Critical couplings of the tail 1/r⁶ with interior 1/r, from Birman–Schwinger traces

In the continuum in three dimensions, H = −∇² − g v(r) (ħ = 1, mass ½), with v(r) = 1/r for r < 1 and v(r) = 1/r⁶ beyond. Bound states with ℓ = 0 appear at couplings g₁ < g₂ < …. Bound the first two from the sums Tₙ = Σⱼ gⱼ⁻ⁿ, then repeat for ℓ = 1 and for ℓ = 2.

Bounds are rounded outwards (lower ones down, upper ones up). Percentages come from the printed numbers.

At zero energy and r < 1 the radial function is f, with f″ + 2f′/r = −g v f and f(0) = 1, and for r > 1 the decaying radial function is h/r, with h″ = −g v h and h(∞) = 1. They match when the Jost function D(g) = f h + (f′h − f h′), at r = 1, vanishes. In f = Σ(−g)ⁿfₙ and h = Σ(−g)ⁿhₙ, each order multiplies by v and then turns r^p into r^(p+2)/((p + 2)(p + 3)) inside, and r^(−p) into r^(2−p)/((p − 2)(p − 1)) outside. With D = Σ(−g)ⁿdₙ:

f₁ = r/2 and h₁ = 1/(20r⁴), so at r = 1, f₁ = 1/2, f₁′ = 1/2, h₁′ = −1/5
d₁ = 1 + 1/4 = 5/4 = 1.25
f₂ = r²/12 and h₂ = 1/(1440r⁸), so at r = 1, f₂ = 1/12, f₂′ = 1/6, h₂′ = −1/180
d₂ = 1/4 + 3/20 + 1/160 = 13/32 = 0.40625
f₃ = r³/144 and h₃ = 1/(224640r¹²), so at r = 1, f₃ = 1/144, f₃′ = 1/48, h₃′ = −1/18720
d₃ = 1/36 + 7/240 + 1/288 + 1/17280 = 209/3456 ≈ 0.06047454
d₄ = 3725/718848, d₅ = 27193/94003200, d₆ ≈ 0.00001137166

Decimals are shown rounded, and later steps use unrounded values. D is the determinant Π(1 − g/gⱼ) of a positive kernel, so T₁ = d₁, T₂ = d₁T₁ − 2d₂, and so on by Newton's identities:

T₂ = 25/16 − 13/16 = 3/4 = 0.75
T₃ = 15/16 − 65/128 + 209/1152 = 11/18 ≈ 0.6111111
T₄ = 55/72 − 39/128 + 1045/13824 − 3725/179712 = 2887/5616 ≈ 0.5140670
T₅ ≈ 0.4346447, T₆ ≈ 0.3678298

Positivity means Tₙ^(−1/n) < g₁ < Tₙ₋₁/Tₙ. By Bonferroni's inequalities, the first zero of D cut off at order n is a lower bound for odd n and an upper one for even n. A validated node count gives 1.18139674 < g₁ < 1.18139675, and brackets give each printed bound's relative error, from the middle of that interval.

n | Tₙ^(−1/n) | Tₙ₋₁/Tₙ | zero at order n
1 | 0.80 (32%) | none | 0.80 (32%)
2 | 1.154 (2.3%) | 1.67 (41%) | none
3 | 1.1784 (0.25%) | 1.228 (3.9%) | 1.164 (1.5%)
4 | 1.18098 (0.035%) | 1.1888 (0.63%) | 1.1827 (0.11%)
5 | 1.181335 (0.0052%) | 1.1828 (0.12%) | 1.181338 (0.0050%)
6 | 1.1813869 (0.00083%) | 1.18165 (0.021%) | 1.1813988 (0.00017%)

Four traces also define a 2×2 Ritz problem, (T₁ − gT₂)(T₃ − gT₄) = (T₂ − gT₃)², or g² − (12417/815)g + 13572/815 = 0. Its roots G₁ ≈ 1.18522 and G₂ ≈ 14.0504 give g₁ ≤ 1.1853, 1.9 times closer than T₃/T₄, and g₂ ≤ 14.06. Taking G₂⁻⁴ ≈ 0.0000257 out of T₄ raises that trace's bound from 1.180986 to g₁ ≥ 1.181001, which removes 3.7% of its error. Taking G₁⁻² ≈ 0.71187 out of T₂ gives g₂ ≥ 5.12, which is 17% below the node count's g₂ ≈ 6.1695.

For ℓ = 1, the divisors are (p + 2)(p + 5) and (p − 2)(p + 1), and D = f h + (f′h − f h′)/3:
f₁ = r/4 and h₁ = 1/(28r⁴), so at r = 1, f₁ = 1/4, f₁′ = 1/4, h₁′ = −1/7
d₁ = 1/3 + 1/12 = 5/12 ≈ 0.4166667
f₂ = r²/40 and h₂ = 1/(2464r⁸), so at r = 1, f₂ = 1/40, f₂′ = 1/20, h₂′ = −1/308
d₂ = 1/24 + 1/42 + 1/672 = 15/224 ≈ 0.06696429
f₃ = r³/720 and h₃ = 1/(443520r¹²), so at r = 1, f₃ = 1/720, f₃′ = 1/240, h₃′ = −1/36960
d₃ = 1/360 + 3/1120 + 1/2464 + 1/88704 = 521/88704 ≈ 0.005873467
d₄ = 127/387072
T₂ = 25/144 − 15/112 = 5/126 ≈ 0.03968254
T₃ = 25/1512 − 25/896 + 521/29568 = 13/2079 ≈ 0.006253006
T₄ = 65/24948 − 25/9408 + 2605/1064448 − 127/96768 = 1513/1397088 ≈ 0.001082967
Then g² − (262185/5002)g + 665280/2501 = 0, so 5.512 ≤ g₁ ≤ 5.70 and, from T₂, 10.6 ≤ g₂ ≤ 46.8.

For ℓ = 2, the divisors are (p + 2)(p + 7) and (p − 2)(p + 3), and D = f h + (f′h − f h′)/5:
f₁ = r/6 and h₁ = 1/(36r⁴), so at r = 1, f₁ = 1/6, f₁′ = 1/6, h₁′ = −1/9
d₁ = 1/5 + 1/20 = 1/4 = 0.25
f₂ = r²/84 and h₂ = 1/(3744r⁸), so at r = 1, f₂ = 1/84, f₂′ = 1/42, h₂′ = −1/468
d₂ = 1/60 + 1/108 + 1/1440 = 23/864 ≈ 0.02662037
f₃ = r³/2016 and h₃ = 1/(763776r¹²), so at r = 1, f₃ = 1/2016, f₃′ = 1/672, h₃′ = −1/63648
d₃ = 1/1260 + 11/15120 + 7/56160 + 1/224640 = 173/104832 ≈ 0.001650259
d₄ = 1945/28514304
T₂ = 1/16 − 23/432 = 1/108 ≈ 0.009259259
T₃ = 1/432 − 23/3456 + 173/34944 = 1/1638 ≈ 0.0006105006
T₄ = 1/6552 − 23/93312 + 173/419328 − 1945/7128576 = 1655/36088416 ≈ 0.00004585959
Then g² − (2061423/18413)g + 23724792/18413 = 0, so 12.15 ≤ g₁ ≤ 13.03 and, from T₃, 18.5 ≤ g₂ ≤ 99.0.

In these two cases node counts give g₁ ≈ 5.5425 and 12.330, and g₂ ≈ 14.737 and 25.940, so g₂/g₁ goes from 5.22 to 2.66 and 2.10. Bargmann's 1/T₁ now falls short of g₁ by 57% and 68%, and T₂^(−1/2) by 9.4% and 16%. These intervals don't order the second ℓ = 0 level and the first ℓ = 2 level, which the node count puts at g ≈ 6.1695 and 12.330.